Five particles on a line with contact forces, of masses 2, 2, 2, 3 and 3

In the 1D continuum (ħ = 1), five particles with masses 2, 2, 2, 3 and 3 have
H = p₁²/4 + p₂²/4 + p₃²/4 + p₄²/6 + p₅²/6 − δ(x₁₄) − δ(x₁₅) − δ(x₂₄) − δ(x₂₅) − δ(x₃₄) − δ(x₃₅) − 4δ(x₄₅).
E is the bottom of the spectrum at zero total momentum, with no exchange symmetry imposed. Here xᵢⱼ = xᵢ − xⱼ.

Final and intermediate bounds are rounded outwards (lower ones down, upper ones up). Percentage gaps come from the printed bounds.

1. Pairs. If the momentum k is conjugate to a separation x, the lowest level of ak² − gδ(x) is −g²/(4a). A sum of such terms is at least the sum of their minima, and repulsions can be dropped. If each particle splits its kinetic energy equally among its attractive pairs, they get a = 1/6, 1/6, 1/6, 1/6, 1/6, 1/6, 1/12, and E ≥ −(6/(1/6) + 16/(1/12))/4 = −57.

2. Local energy. The kinks of ψ = exp(−1.2(|x₁₄| + |x₁₅| + |x₂₄| + |x₂₅| + |x₃₄| + |x₃₅| + 5|x₄₅|)) cancel every δ. With the particles in a given order, ψ decays along each gap at a rate that sums the coefficients across it. Let Q = Σ (change of rate at a particle)²/(its mass). With rates in units of 1.2, Hψ/ψ = −0.72Q. Up to symmetry, with relative multiplicities marked ×, the orders are
12345 (×2): rates 2, 4, 6, 8; Q = 2²/2 + 2²/2 + 2²/2 + 2²/3 + 8²/3 = 86/3
12435 (×2): rates 2, 4, 8, 8; Q = 2²/2 + 2²/2 + 4²/3 + 8²/3 = 92/3
12453 (×2): rates 2, 4, 8, 2; Q = 2²/2 + 2²/2 + 4²/3 + 6²/3 + 2²/2 = 70/3
14235 (×2): rates 2, 8, 8, 8; Q = 2²/2 + 6²/3 + 8²/3 = 106/3
14253: rates 2, 8, 8, 2; Q = 2²/2 + 6²/3 + 6²/3 + 2²/2 = 28
41235: rates 8, 8, 8, 8; Q = 8²/3 + 8²/3 = 128/3
By Barta's inequality the worst order, 41235, gives E ≥ −0.72·(128/3) = −30.72.

3. The same ψ as a trial state. An order's weight is its relative multiplicity (1 unless marked) over the product of its rates:
Σ weights = 2/384 + 2/512 + 2/128 + 2/1024 + 1/256 + 1/4096 = 379/12288 ≤ 0.030844,
Σ weights·Q = (172/3)/384 + (184/3)/512 + (140/3)/128 + (212/3)/1024 + 28/256 + (128/3)/4096 = 1895/2304 ≥ 0.82248,
so E ≤ −0.72·0.82248/0.030844 ≤ −19.19.

Result: −30.72 ≤ E ≤ −19.19. Relative to the trial state's total binding, 19.19, the gaps are 197% (equal shares) and 60.1% (local energy). Orders equivalent to 41235 hold 0.79% of ψ², and those equivalent to 12453, with the largest weight, hold 50.7%.

The same argument bounds each pair of fragments. Their largest Q add up to one of these values, each shown for one split:
2345 and 1: 7²/3 + 7²/3 = 98/3
1235 and 4: 1²/2 + 1²/2 + 1²/2 + 3²/3 = 9/2
345 and 12: 6²/3 + 6²/3 = 24
235 and 14: 1²/2 + 1²/2 + 2²/3 + 1²/2 + 1²/3 = 19/6
123 and 45: 5²/3 + 5²/3 = 50/3
So the break-up threshold is at least −0.72·(98/3) = −23.52, which is too low for −19.19 to prove binding.

Second case. Five particles with masses 2, 2, 2, 3 and 3 have
H = p₁²/4 + p₂²/4 + p₃²/4 + p₄²/6 + p₅²/6 − 6δ(x₁₂) − 6δ(x₁₃) − δ(x₁₅) − 6δ(x₂₃) − δ(x₂₅) − δ(x₃₅) − 2δ(x₄₅).

1. Pairs. If each particle splits its kinetic energy equally among its attractive pairs, they get a = 1/6, 1/6, 1/8, 1/6, 1/8, 1/8, 5/24, and E ≥ −(3·36/(1/6) + 3/(1/8) + 4/(5/24))/4 = −172.8.

2. Local energy. The kinks of ψ = exp(−0.6(10|x₁₂| + 10|x₁₃| + 2|x₁₅| + 10|x₂₃| + 2|x₂₅| + 2|x₃₅| + 5|x₄₅|)) cancel every δ. With rates in units of 0.6, Hψ/ψ = −0.18Q. Up to symmetry the orders are
12345: rates 22, 24, 6, 11; Q = 22²/2 + 2²/2 + 18²/2 + 5²/3 + 11²/3 = 1364/3
12354: rates 22, 24, 6, 5; Q = 22²/2 + 2²/2 + 18²/2 + 1²/3 + 5²/3 = 1244/3
12435: rates 22, 24, 29, 11; Q = 22²/2 + 2²/2 + 5²/3 + 18²/2 + 11²/3 = 1364/3
12453: rates 22, 24, 29, 22; Q = 22²/2 + 2²/2 + 5²/3 + 7²/3 + 22²/2 = 1532/3
12534: rates 22, 24, 27, 5; Q = 22²/2 + 2²/2 + 3²/3 + 22²/2 + 5²/3 = 1492/3
12543: rates 22, 24, 27, 22; Q = 22²/2 + 2²/2 + 3²/3 + 5²/3 + 22²/2 = 1492/3
14235: rates 22, 27, 29, 11; Q = 22²/2 + 5²/3 + 2²/2 + 18²/2 + 11²/3 = 1364/3
14253: rates 22, 27, 29, 22; Q = 22²/2 + 5²/3 + 2²/2 + 7²/3 + 22²/2 = 1532/3
15234: rates 22, 29, 27, 5; Q = 22²/2 + 7²/3 + 2²/2 + 22²/2 + 5²/3 = 1532/3
41235: rates 5, 27, 29, 11; Q = 5²/3 + 22²/2 + 2²/2 + 18²/2 + 11²/3 = 1364/3
By Barta's inequality a worst order, 12453, gives E ≥ −0.18·(1532/3) ≥ −92.0.

3. The same ψ as a trial state.
Σ weights = 1/34848 + 1/15840 + 1/168432 + 1/336864 + 1/71280 + 1/313632 + 1/189486 + 1/378972 + 1/86130 + 1/43065 = 7/43560 ≤ 0.00016070,
Σ weights·Q = (1364/3)/34848 + (1244/3)/15840 + (1364/3)/168432 + (1532/3)/336864 + (1492/3)/71280 + (1492/3)/313632 + (1364/3)/189486 + (1532/3)/378972 + (1532/3)/86130 + (1364/3)/43065 = 236/3267 ≥ 0.072237,
so E ≤ −0.18·0.072237/0.00016070 ≤ −80.9.

Result: −92.0 ≤ E ≤ −80.9. Relative to the trial state's total binding, 80.9, the gaps are 114% (equal shares) and 13.7% (local energy). Orders equivalent to 12453 hold 1.8% of ψ², and those equivalent to 12354, with the largest weight, hold 39.3%.

The same argument bounds each pair of fragments. Their largest Q add up to one of these values, each shown for one split:
2345 and 1: 12²/2 + 5²/3 + 5²/3 + 12²/2 = 482/3
1235 and 4: 22²/2 + 2²/2 + 2²/3 + 22²/2 = 1462/3
1234 and 5: 20²/2 + 20²/2 = 400
345 and 12: 2²/2 + 5²/3 + 7²/3 + 10²/2 + 10²/2 = 380/3
235 and 14: 12²/2 + 12²/2 = 144
234 and 15: 10²/2 + 10²/2 + 2²/2 + 2²/3 = 310/3
123 and 45: 20²/2 + 20²/2 + 5²/3 + 5²/3 = 1250/3
So the break-up threshold is at least −0.18·(1462/3) ≥ −87.8, which is too low for −80.9 to prove binding.